Certified correlations of the spin-(1, ½) XYZ chain

Each cell n ∈ ℤ has spins aₙ and bₙ of lengths 1 and ½ (ħ = 1), and

H = Σₙ [aˣₙbˣₙ + bˣₙaˣₙ₊₁ + 0.75 (aʸₙbʸₙ + bʸₙaʸₙ₊₁) + 1.5 (aᶻₙbᶻₙ + bᶻₙaᶻₙ₊₁)].

Bound the mean of O = (aᶻₙ)², averaged over n, in every ground state, and then other correlations.

Bounds, including those on probabilities, are rounded outwards (lower ones down, upper ones up). Widths and probabilities come from the printed bounds.

The spectrum of O runs from 0 to 1. A matrix-product state of bond dimension χ = 32 has energy at most U = −1.7504 per cell. A ground state of H is a trial state for H + tΣₙO, so if that operator's energy is at least L(t), then t⟨O⟩ ≥ L(t) − U.

For t = 0.5, that operator is the sum of the translates of

K = aˣ₁bˣ₁ + bˣ₁aˣ₂ + 0.75 aʸ₁bʸ₁ + 0.75 bʸ₁aʸ₂ + 1.5 aᶻ₁bᶻ₁ + 1.5 bᶻ₁aᶻ₂ + 0.25 (aᶻ₁)² + 0.25 (aᶻ₂)².

The sectors of K begin at −1.3523 for even parity under Π(−1)^(s − m) and −1.3523 for odd. So ⟨O⟩ ≥ (−1.353 + 1.7504)/0.5 ≥ 0.794.

For t = −1, take

K = 0.25 aˣ₁bˣ₁ + 0.75 aˣ₂bˣ₂ + bˣ₁aˣ₂ + 0.5 aʸ₁bʸ₁ + 0.25 aʸ₂bʸ₂ + 0.75 bʸ₁aʸ₂ + 1.5 aᶻ₁bᶻ₁ + 1.5 bᶻ₁aᶻ₂ + 0.5 (aᶻ₁)² − 1.5 (aᶻ₂)².

The sectors of K begin at −2.707 for even parity and −2.680 for odd. So ⟨O⟩ ≤ (−2.707 + 1.7504)/(−1) ≤ 0.957.

Averaged over translations, any state's density matrix on the consecutive sites a₁, b₁, a₂, b₂, a₃, b₃ (written a₁…b₃) has equal marginals on its first and last four spins. Minimizing the energy over all such matrices, at round values of t picked with hindsight from the optimization below, gives:

t | L(t) | ⟨O⟩
−0.5 | −2.218 | ≤ 0.936
−0.2 | −1.9372 | ≤ 0.934
−0.1 | −1.8446 | ≤ 0.942
0.1 | −1.6609 | ≥ 0.895
0.2 | −1.5702 | ≥ 0.901
0.5 | −1.308 | ≥ 0.884

With t optimized for each side, and shown rounded, the interval closes as follows. Each row rests on separate certificates, which are not printed. Widths are fractions of the operator's spectral range.

best cluster tried of each length, by L(0) | L(0) | best t (lower, upper) | ⟨O⟩ | width | time
a₁b₁a₂ | −1.804 | 0.473, −3.9 | 0.797 to 0.981 | 18% | 0.03 s
a₁…b₂ | −1.782 | 0.578, −1.3 | 0.802 to 0.954 | 15% | 0.05 s
a₁…a₃ | −1.7568 | 0.28, −0.52 | 0.868 to 0.940 | 7.2% | 0.1 s
a₁…b₃ | −1.7524 | 0.21, −0.29 | 0.901 to 0.934 | 3.3% | 0.7 s

Without any U, a₁…b₃ allows 0 to 1; with U = −1.49999 (χ = 1), 0.458 to 1; with U = −1.7486 (χ = 2), 0.894 to 0.939.

The same method bounds other means. The last two columns, from the density matrix that gives L(0) and from the trial state, are uncertified.

operator | spectral range | proved on a₁…b₃ | width | at L(0) | trial state
aˣₙbˣₙ | 1 | −0.172 to −0.129 | 4.3% | −0.150 | −0.144
aʸₙbʸₙ | 1 | −0.152 to −0.115 | 3.7% | −0.133 | −0.133
aᶻₙbᶻₙ | 1 | −0.433 to −0.400 | 3.3% | −0.418 | −0.421
(aᶻₙ)² | 1 | 0.901 to 0.934 | 3.3% | 0.919 | 0.923
aˣₙaˣₙ₊₁ | 2 | 0.042 to 0.157 | 5.8% | 0.093 | 0.067
aᶻₙaᶻₙ₊₁ | 2 | 0.788 to 0.858 | 3.5% | 0.826 | 0.833
aʸₙaʸₙ₊₁ | 2 | −0.030 to 0.060 | 4.5% | 0.016 | 0.025
bˣₙbˣₙ₊₁ | 0.5 | 0.016 to 0.039 | 4.6% | 0.027 | 0.023
bᶻₙbᶻₙ₊₁ | 0.5 | 0.161 to 0.187 | 5.2% | 0.174 | 0.176

These averages over n have consequences. The spin aₙ has z component 0 with mean probability 6.6 to 9.9%. The sign of ⟨aʸₙaʸₙ₊₁⟩ stays open.